20 spin-polarized electrons in a three-dimensional parabolic dot

N = 20 spin-polarized electrons have H = Σ½(pᵢ² + rᵢ²) + ΣV(rᵢⱼ) on ℝ³, in oscillator units, with V = 1/r for each of 190 pair distances r. This is Hooke's atom with ω = 1 in atomic units. E is the ground-state energy.

Bounds are rounded outwards (lower ones down, upper ones up), and the constants in the tangent bound in the safe direction. Gaps come from the printed numbers.

Filling shells gives 1 × 1.5 + 3 × 2.5 + 6 × 3.5 + 10 × 4.5 = 75 for V = 0, of which 73.5 is internal. Keeping fractions x of the internal kinetic energy and y of the trap leaves 73.5√(xy).

Tangent: convexity in r² gives 1/r ≥ 3/(2 × 3.35) − r²/(2 × 3.35³). Over 190 pairs that uses 20 × 1/3.35³ ≤ 0.53199 of the trap, so E ≥ 1.5 + 73.5√0.46801 + 285/3.35, at least 136.85.

Pairs: give them 0.1 of the kinetic energy and 0.58 of the trap, as 0.2p²/20 + 0.58r²/40 + 1/r each. Its levels are certified to be at least 0.4838 in odd states. So E ≥ 1.5 + 73.5√(0.9 × 0.42) + 190 × 0.4838 ≥ 138.61. Giving them everything, as Hall and Post do, yields 128.74.

Onsager: centre a countercharge 20 on the centre of mass, ρ = 0, filling a ball of radius 3.3. Its potential is at least 30(1 − ρ²/32.67)/3.3, and its self-energy is 240/3.3. Spreading each electron in a ball of radius 3.3/∛20 costs at most 0.9∛20/3.3. As field energy is positive, ΣV + 0.55653 × ½Σρᵢ² ≥ 1 × (109.091 − 14.806) up to rounding, so E ≥ 1.5 + 73.5√0.44347 + 94.285, at least 144.73.

From above, take the closed-shell determinant at internal frequency Ω. By relative quanta q, with 1/r in units of √(Ω/2π):
q | pairs | ⟨1/r⟩ | product
1 | 345/4 | 4/3 | 115.000
3 | 155/2 | 1 | 77.500
5 | 105/4 | 5/6 | 21.875
The sum is 214.375, so the energy is 1.5 + 36.75(Ω + 1/Ω) + 85.523√Ω, and Ω = 0.64 gives E ≤ 150.87.

Relative to the shift 150.87 − 75, the gaps are 18% for the tangent, 16% for pairs and 8.1% for Onsager, so 144.73 ≤ E ≤ 150.87.

For other N:
N | free | tangent point | tangent bound | radius | Onsager | Ω | upper
10 | 30 | 2.9 | 46.66 | 2.85 | 47.75 | 0.72 | 50.17
19 | 70.5 | 3.3 | 126.59 | 3.25 | 133.53 | 0.65 | 139.31
21 | 80.5 | 3.4 | 148.05 | 3.3 | 156.90 | 0.63 | 163.51
40 | 190 | 4 | 409.43 | 3.9 | 446.73 | 0.55 | 461.83